Relaxation rate of a facilitated spin chain with a softened constraint

In equilibrium the sites of an infinite chain independently hold 0 or 1, with probabilities 1/4 and 3/4. Site i is redrawn at rate 1 if all of {i − 1, i + 1} are 1, and at rate 1/10 otherwise. Bound the generator's gap Δ.

All bounds are rounded outwards (lower ones down, upper ones up). The percentage width comes from the printed bounds, as does the percentage after “at least”, which is rounded down.

Minus the generator is H = Σhᵢ, where hᵢ = g(1 − average over site i), and the rate g depends on the context, which is written with a dot for that site. Comparison with independent sites gives Δ ≥ 1/10.

On 2 free sites (in parentheses) between fixed ones, the nonzero blocks of H are
0(00,01,10,11)0: [[6,−3,−3,0], [−1,4,0,−3], [−1,0,4,−3], [0,−1,−1,2]]/40, eigenvalues 0, 1/10 (×2), 1/5
0(00,01,10,11)1 (and 1 more with this spectrum): [[6,−3,−3,0], [−1,4,0,−3], [−1,0,31,−30], [0,−1,−10,11]]/40, characteristic polynomial x(10x − 1)(400x² − 480x + 71), eigenvalues 0, 1/10, (12 − √73)/20, (12 + √73)/20
1(00,01,10,11)1: [[6,−3,−3,0], [−1,31,0,−30], [−1,0,31,−30], [0,−10,−10,20]]/40, characteristic polynomial x(40x − 31)(40x² − 57x + 8), eigenvalues 0, (57 − √1969)/80, 31/40, (57 + √1969)/80

On 3 free sites, the slowest blocks of H are
0(000,001,010,011,100,101,110,111)0: [[9,−3,−3,0,−3,0,0,0], [−1,7,0,−3,0,−3,0,0], [−1,0,7,−3,0,0,−3,0], [0,−1,−1,5,0,0,0,−3], [−1,0,0,0,7,−3,−3,0], [0,−1,0,0,−1,32,0,−30], [0,0,−1,0,−1,0,5,−3], [0,0,0,−1,0,−10,−1,12]]/40, characteristic polynomial x(10x − 1)²(5x − 1)²(8000x³ − 12000x² + 4120x − 381), eigenvalues 0, 1/10 (×2), 0.156, 1/5 (×2), 0.290, …
0(000,001,010,011,100,101,110,111)1 (and 1 more with this spectrum): [[9,−3,−3,0,−3,0,0,0], [−1,7,0,−3,0,−3,0,0], [−1,0,34,−30,0,0,−3,0], [0,−1,−10,14,0,0,0,−3], [−1,0,0,0,7,−3,−3,0], [0,−1,0,0,−1,32,0,−30], [0,0,−1,0,−1,0,32,−30], [0,0,0,−1,0,−10,−10,21]]/40, eigenvalues 0, 1/10, 0.150, 0.187, 0.266, …

A short certificate, checked exactly, is M = {h₁,h₂} + ΣᵢΣ_P aᵢ(P) g(P) Pᵢ ≥ 0, where h = Σg(P) P, with one projector P for each context:
context | g | a₁, a₂ | g − Σa
0·0 | 1/10 | 0, −0.03 | 0.13
0·1 | 1/10 | 0.01, −0.04 | 0.13
1·0 | 1/10 | −0.05, 0.02 | 0.13
1·1 | 1 | 0.45, 0.42 | 0.13
The anticommutators have total weight 1 at distance 1, as in H², and farther terms commute and have products ≥ 0. So the translates of M add up to at most H² − 0.13H, and Δ ≥ 0.13.

Upper bounds. A test function Σₓe^(ikx)uₓ gives Δ ≤ f/S, its Dirichlet form over its variance, per site. Below, [w] is 1 where the string w occurs and 0 elsewhere. For u = [00] at k = 0, f sums probability × rate × |change|² over one direction of each move that contributes: 0(1→0)0 3/64 × 1/40 × 4; 0(1→0)1 9/64 × 1/40 × 1; 1(1→0)0 9/64 × 1/40 × 1. S is the Fourier sum of the covariances at all distances, and both come from unrounded values. The best few distinct bounds from each length of string, with k the best multiple of π/2 or π/3 for each u:
u | mean | covariance at distance 0, 1, … | k | S | f | Δ ≤
[0] | 1/4 | 3/16 | 0 | 3/16 | 291/2560 | 97/160
[00] | 1/16 | 15/256, 3/256 | 0 | 21/256 | 3/256 | 1/7
[11] | 9/16 | 63/256, 27/256 | π | 9/256 | 9/1280 | 1/5
[000] | 1/64 | 63/4096, 15/4096, 3/4096 | 0 | 99/4096 | 99/20480 | 1/5
[001] | 3/64 | 183/4096, −9/4096, −9/4096 | 0 | 147/4096 | 123/20480 | 41/245
[1001] | 9/256 | 0.0339, −81/65536, −81/65536, 27/65536 | 2π/3 | 0.0372 | 0.00711 | 0.192
[10001] | 9/1024 | 0.00871, −0.0000772, −0.0000772, −0.0000772, … | π | 0.00892 | 0.00242 | 0.272
[001001] | 9/4096 | 0.00219, −4.83×10⁻⁶, −4.83×10⁻⁶, 0.0000982, … | 2π/3 | 0.00241 | 0.000808 | 0.336
Optimizing u on 2, 3, 7, 9 sites (2, 4, 64, 256 parameters, 0.4 s) gives Δ ≤ 0.14082, 0.140182, 0.140180, 0.140180 at k = 0.

Lower bounds. Let εₘ be the least nonzero level of m consecutive terms with the worst fixed boundary. Terms more than 1 apart commute, so their products are ≥ 0, and ‖h‖ ≤ 1. Squaring the block and adding its translates, as Knabe did, then gives Δ ≥ (mεₘ − 1)/(m − 1), which no length below makes positive. Gosset and Mozgunov's weights j(m + 1 − j) on the terms give (75/77)(ε₈ − 1/15) at m = 8. More flexibly, a semidefinite program makes Σᵢⱼhᵢhⱼ/(m − |i − j|) − γΣhᵢ/m + Y⊗1 − 1⊗Y ≥ 0 on the block, where Y acts on the excited states of m − 1 terms, within each class of strings that they connect. Over all translates Y cancels and only distant products are missing, so H² ≥ γH and Δ ≥ γ.
m | largest matrix | εₘ ≥ | that boundary | Gosset–Mozgunov | unknowns in Y | γ | seconds
2 | 4 | 1/10 | 0…0 | none | 4 | 0.1382 | 0.01
3 | 8 | 1/10 | 0…0 | none | 24 | 0.140163 | 0.02
4 | 16 | 1/10 | 0…0 | none | 112 | 0.140178 | 0.03
5 | 32 | 1/10 | 0…0 | none | – | not run | <0.01
6 | 64 | 1/10 | 0…0 | none | – | not run | 0.01
7 | 128 | 0.099999 | 0…0 | 0.0166 | – | not run | 0.03
8 | 256 | 0.099999 | 0…0 | 0.0324 | – | not run | 0.1

What mattered at m = 4. Each version of that inequality is limited by a worst block state (uncertified), whose products at distance 0, 1, … add up to about the best γ, in units of its energy. With Y = 0 it has 50, ≈0, ≈0, 50% of its energy on successive terms (averaged over degenerate states), whereas Y forces equal shares.
version | % of its energy in the leading contexts | products by distance | γ
Y = 0 | 0·1: 37.5, 1·0: 37.5, 0·0: 25.0 | 0.1000, ≈0, ≈0, ≈0 | 0.0999
no products beyond distance 1 | 0·1: 36, 1·0: 36, 0·0: 27, 1·1: 1 | 0.115, 0.024 | 0.1386
full | 0·0: 33, 0·1: 33, 1·0: 33, 1·1: 1 | 0.114, 0.025, 0.001, ≈0 | 0.140178

So 0.140178 ≤ Δ ≤ 0.140180, a width of 0.0014% of the upper bound. The level ε₈ ≤ 0.100001, with 50, ≈0, ≈0, ≈0, ≈0, ≈0, ≈0, 50% of its energy on successive terms (averaged over its degenerate states), lies at least 28% below Δ: the ends put it inside the bulk gap.